Stretching zero-point energy of dichloroketene

Consider the 4 bonds of dichloroketene (SMILES O=C=C(Cl)Cl), leaving out all other motion: 1 and 2 are C–Cl (1.738 Å, a = 1.77 Å⁻¹); 3 is C–C (1.326 Å, a = 1.94 Å⁻¹); 4 is C–O (1.165 Å, a = 2.3 Å⁻¹). With Δrᵢ a bond's extension and aᵢ its Morse parameter, let xᵢ = aᵢΔrᵢ ∈ ℝ, pᵢ = −i∂/∂xᵢ and yᵢ = 1 − exp(−xᵢ). Wilson's kinetic matrix and B3LYP/def2-SVP force constants, rounded and without couplings under 0.4%, give symmetric matrices g and f. In cm⁻¹, H = p·gp + y·fy, with

p·gp = 5.911(p₁² + p₂²) + 10.57p₃² + 13.01p₄² − 4.463p₁p₂ − 4.79(p₁p₃ + p₂p₃) − 12.54p₃p₄,
y·fy = 30850(y₁² + y₂²) + 64980y₃² + 79260y₄² + 6869y₁y₂ + 4588(y₁y₃ + y₂y₃) + 1655(y₁y₄ + y₂y₄) + 7012y₃y₄.

Bound its lowest eigenvalue E. All claims are about this model, not about experiment.

Bounds, including any figure marked "at least", are rounded outwards (lower ones down, upper ones up); within lower bounds, ε and d·η/2 are rounded up, while the full N is shrunk slightly. The percentages below come from the printed numbers.

Uncoupled, each bond would be a Morse oscillator with energy √(gᵢᵢfᵢᵢ) − gᵢᵢ/4, in all 2·425.552 + 826.115 + 1012.214 = 2689.433. Since |2gᵢⱼpᵢpⱼ| ≤ ε(gᵢᵢpᵢ² + gⱼⱼpⱼ²) for ε = |gᵢⱼ|/√(gᵢᵢgⱼⱼ), and likewise for f, paying for the cross terms leaves the shares (0.319, 0.319, −0.141, 0.465) of the gᵢᵢ and (0.819, 0.819, 0.847, 0.917) of the fᵢᵢ. With a share that is negative, this way of separating the bonds gives no useful bound.

Completing a square with any vector field F(x) gives p·gp ≥ div F − F·g⁻¹F. Take F = N(y − η) for a matrix N with diagonal d, so that div F = Σdᵢ(1 − yᵢ), and put η = f⁻¹d/2. What remains is a quadratic form, and

E ≥ tr N − d·η/2 whenever f − Nᵀg⁻¹N ⪰ 0.

For N = diag(197.9, 197.9, 327.4, 630.7) that matrix has the pivots 19400, 18800, 34300, 2.98, and E ≥ 1353.9 − 2.09. The choice N = √(gf) makes the matrix vanish. Its trace is half the sum of the harmonic frequencies 520.3, 944.9, 1308.9, 2264.7, which before their rounding is at least 2519.43. It has d = (391.45, 391.45, 761.06, 975.47) and η = (0.00522, 0.00522, 0.00517, 0.00582), whose unrounded values give d·η/2 ≤ 6.85. A rounded version that passes the test exactly is N = [391.44, −81.02, −144.12, −34.38; −81.02, 391.44, −144.12, −34.38; −62.11, −62.11, 761.05, −269.58; −12.98, −12.98, −210.5, 975.46], which gives 2512.54.

From above, take the product of exp(−bᵢ(1 − mᵢ)xᵢ + bᵢyᵢ), with b = (72.24, 72.24, 78.41, 78.05) and means ⟨y⟩ = m = (0.0057, 0.0057, 0.00565, 0.00604). Its energy is 1341.28 (kinetic) + 1341.32 (variances) + 7.84 (m·fm). Ritz's method multiplies it by polynomials in y. Each distance below is to the best opposite bound, 2512.58 or 2513.06, relative to the anharmonic correction 6.85.

method | bound | distance | time
N diagonal | ≥ 1351.81 | 17000% | 20 ms
N on bonds that meet (12 entries) | ≥ 2469.3 | 639% | 30 ms
N full (16 entries) | ≥ 2512.58 | 7.0% | 8 ms
degree 0 (1 function) | ≤ 2690.5 | 2600% | 30 ms
degree 2 (15 functions) | ≤ 2541.5 | 422% | 20 ms
degree 4 (70 functions) | ≤ 2518.7 | 89% | 30 ms
degree 6 (210 functions) | ≤ 2514.3 | 25% | 40 ms
degree 8 (495 functions) | ≤ 2513.33 | 11% | 40 ms
degree 12 (1820 functions) | ≤ 2513.08 | 7.3% | 90 ms
degree 16 (4845 functions) | ≤ 2513.06 | 7.0% | 200 ms

So 2512.58 ≤ E ≤ 2513.06 for dichloroketene, and the uncoupled value is too high by at least 170.

Forcing some entries of N to zero, and maximizing its trace again, shows what the 4 kinds of pair with the largest |NᵢⱼNⱼᵢ| are worth; the loss is the fall in the lower bound. Couplings are relative to the geometric mean of the diagonal, and the correlation of the y's is the Ritz state's.

pairs | bonds | in g | in f | correlation | loss
(3,4) | C–C, C–O | −0.535 | 0.049 | −0.315 | 460
(1,3) (2,3) | C–Cl, C–C | −0.303 | 0.051 | −0.198 | 300
(1,2) | C–Cl, C–Cl | −0.378 | 0.111 | −0.292 | 150
(1,4) (2,4) | C–Cl, C–O | 0 | 0.017 | −0.033 | 43

Gaps and ratios use the printed bounds unless stated. Intermediate decimals and uncertified values are each rounded from full precision. The final lower bound is that of the full N, kept to eight decimals. The rounded N that is printed proves less.